Pairing of 50 active spin-½ fermions in an evenly spaced ladder of 10-fold levels: quasi-spin bounds

The model keeps six levels at ε = 0, 1, 2, 3, 4, 5 (in model units), with room for Ω = 5, 5, 5, 5, 5, 5 time-reversed pairs. All 50 spin-½ fermions are paired (seniority 0). With p_j pairs in level j, and S₊ = Σ S_j₊ creating a pair in any state,
H = 2 p₂ + 4 p₃ + 6 p₄ + 8 p₅ + 10 p₆ − G S₊S₋, G = 0.25.
Bound the lowest energy E in this sector.

Bounds are rounded outwards (lower ones down, upper ones up), and the terms that go into them to the safe side. Gaps come from the printed numbers, unless stated otherwise.

The levels are quasi-spins 5/2, 5/2, 5/2, 5/2, 5/2, 5/2, with S_j₊S_j₋ = p_j(Ω_j − p_j + 1). The Fermi sea p = (5, 5, 5, 5, 5, 0) gives E ≤ 100 − 0.25·(5·1 + 5·1 + 5·1 + 5·1 + 5·1) = 93.75. The total quasi-spin is ≤ 15, so its Casimir gives S₊S₋ ≤ 25·6 = 150 and E ≥ 100 − 0.25·150 = 62.5. The state φ that attains 150 fills each level to 5/6, and has energy (5/6)·150 − 37.5 ≤ 87.50.

Schur complement. The state φ draws 25 of 30 places without replacement, so its energy variance is (25·5/29)·[1100/30 − (150/30)²] ≤ 50.288. Orthogonal to φ the quasi-spin is ≤ 14, so S₊S₋ ≤ 24·5 and H ≥ 100 − 0.25·120 = 70. The lower root of (87.5 − E)(70 − E) = 50.288 gives E ≥ 67.48.

Hole pairs as bosons. The full levels have Σ 2ε_jΩ_j = 150, and S₊S₋ = S₋S₊ + 20. Since Ω_j − p_j ≥ S_j₋S_j₊/Ω_j, Cauchy–Schwarz shows that each of the 5 missing pairs takes away at most z, for any z > 10 with G Σ Ω_j/(z − 2ε_j) ≤ 1. At z = 13.973 that sum is 0.25·(5/13.973 + 5/11.973 + 5/9.973 + 5/7.973 + 5/5.973 + 5/3.973) < 1, so E ≥ 150 − 5 − 5·13.973 ≥ 75.13.

Two-level pieces. Write H as a sum of five pieces, each with one step of the spectrum and a share of G, so that E is at least the sum of their minima. With q pairs above level k, a piece is tridiagonal in q, for two quasi-spins that Perron–Frobenius makes maximal.
k | piece | quasi-spins | q | lowest ≥
1 | 2 q − 0.0025 S₊S₋ | 5/2, 25/2 | 20 to 25 | 39.685
2 | 2 q − 0.0375 S₊S₋ | 5, 10 | 15 to 20 | 25.740
3 | 2 q − 0.06 S₊S₋ | 15/2, 15/2 | 10 to 15 | 13.923
4 | 2 q − 0.075 S₊S₋ | 10, 5 | 5 to 10 | 3.499
5 | 2 q − 0.075 S₊S₋ | 25/2, 5/2 | 0 to 5 | −4.468
Piece 1 has diagonal (39.6875, 41.7175, 43.7575, 45.8075, 47.8675, 49.9375) and off-diagonal −0.0025·(√525, √704, √621, √384, √125). Shifted by −39.685, its pivots are 0.00250, 0.720, 4.07, 6.12, 8.18, 10 > 0.
Piece 2 has diagonal (26.25, 28.325, 30.55, 32.925, 35.45, 38.125) and off-diagonal −0.0375·(√800, √1224, 36, √1064, √600). Shifted by −25.740, its pivots are 0.510, 0.379, 0.270, 0.431, 6.24, 12 > 0.
Piece 3 has diagonal (15.5, 17.02, 18.78, 20.78, 23.02, 25.5) and off-diagonal −0.06·(√825, √1344, 39, √1344, √825). Shifted by −13.923, its pivots are 1.58, 1.21, 0.870, 0.566, 0.554, 6.2 > 0.
Summing all five, E ≥ 78.37.

Barta. No off-diagonal element of H is positive, so E is at least the least local energy Hψ/ψ of any ψ > 0. With the amplitude Π x_j^p_j on each placement of the 25 pairs, Hψ/ψ = Σ 2ε_j p_j − G[25 + (Σ p_j/x_j)(Σ (Ω_j − p_j) x_j)]. For x = 1, 0.857, 0.714, 0.571, 0.427, 0.284, the five lowest of the 252 fillings p and the highest are
(5, 5, 5, 0, 5, 5): 120 − 0.25·(25 + 47.153·2.855) ≥ 80.09
(5, 5, 0, 5, 5, 5): 130 − 0.25·(25 + 48.907·3.57) ≥ 80.10
(5, 0, 5, 5, 5, 5): 140 − 0.25·(25 + 50.075·4.285) ≥ 80.10
(0, 5, 5, 5, 5, 5): 150 − 0.25·(25 + 50.909·5) ≥ 80.11
(4, 1, 5, 5, 5, 5): 142 − 0.25·(25 + 50.242·4.428) ≥ 80.13
(3, 5, 5, 5, 5, 2): 120 − 0.25·(25 + 43.346·2.852) ≥ 82.84
So E ≥ 80.09.

The projected BCS state (S₁₊ + 0.84 S₂₊ + 0.68 S₃₊ + 0.53 S₄₊ + 0.39 S₅₊ + 0.27 S₆₊)²⁵|0⟩/25! has a squared norm of about 2.72×10⁻⁷, the t²⁵ coefficient of (1 + t)⁵ (1 + 0.7056 t)⁵ (1 + 0.4624 t)⁵ (1 + 0.2809 t)⁵ (1 + 0.1521 t)⁵ (1 + 0.0729 t)⁵. It has ⟨p⟩ ≈ 4.78, 4.69, 4.54, 4.27, 3.78, 2.94 and, from unrounded values, Σ 2ε_j⟨p_j⟩ ≤ 112.79953 and ⟨S₊S₋⟩ ≥ 126.79524, so E ≤ 112.79953 − 0.25·126.79524 ≤ 81.1008. Barta's least and greatest local energies Hψ/ψ for a converged ψ > 0 (252 components, 20 ms) give 81.0956 ≤ E ≤ 81.0957, with ⟨p⟩ ≈ 4.78, 4.69, 4.54, 4.28, 3.78, 2.92. That upper bound is a gain of 12.6543 on the sea, of which this projected state misses 0.040%.

The column G = 0.25 gives the gap from each lower bound above to 81.0957, as a share of that gain. The other two use their own gains, and retuned, unrounded bounds.
method | G = 0.0625 | G = 0.25 | G = 1 | time
Casimir | 3822% | 147% | 23% | <1 ms
Schur | 3885% | 108% | 3.3% | <1 ms
bosons | 23% | 47% | 15% | 0.2 s
two-level pieces | 370% | 22% | 1.0% | 0.1 s
Barta | 257% | 7.9% | 0.26% | 80 ms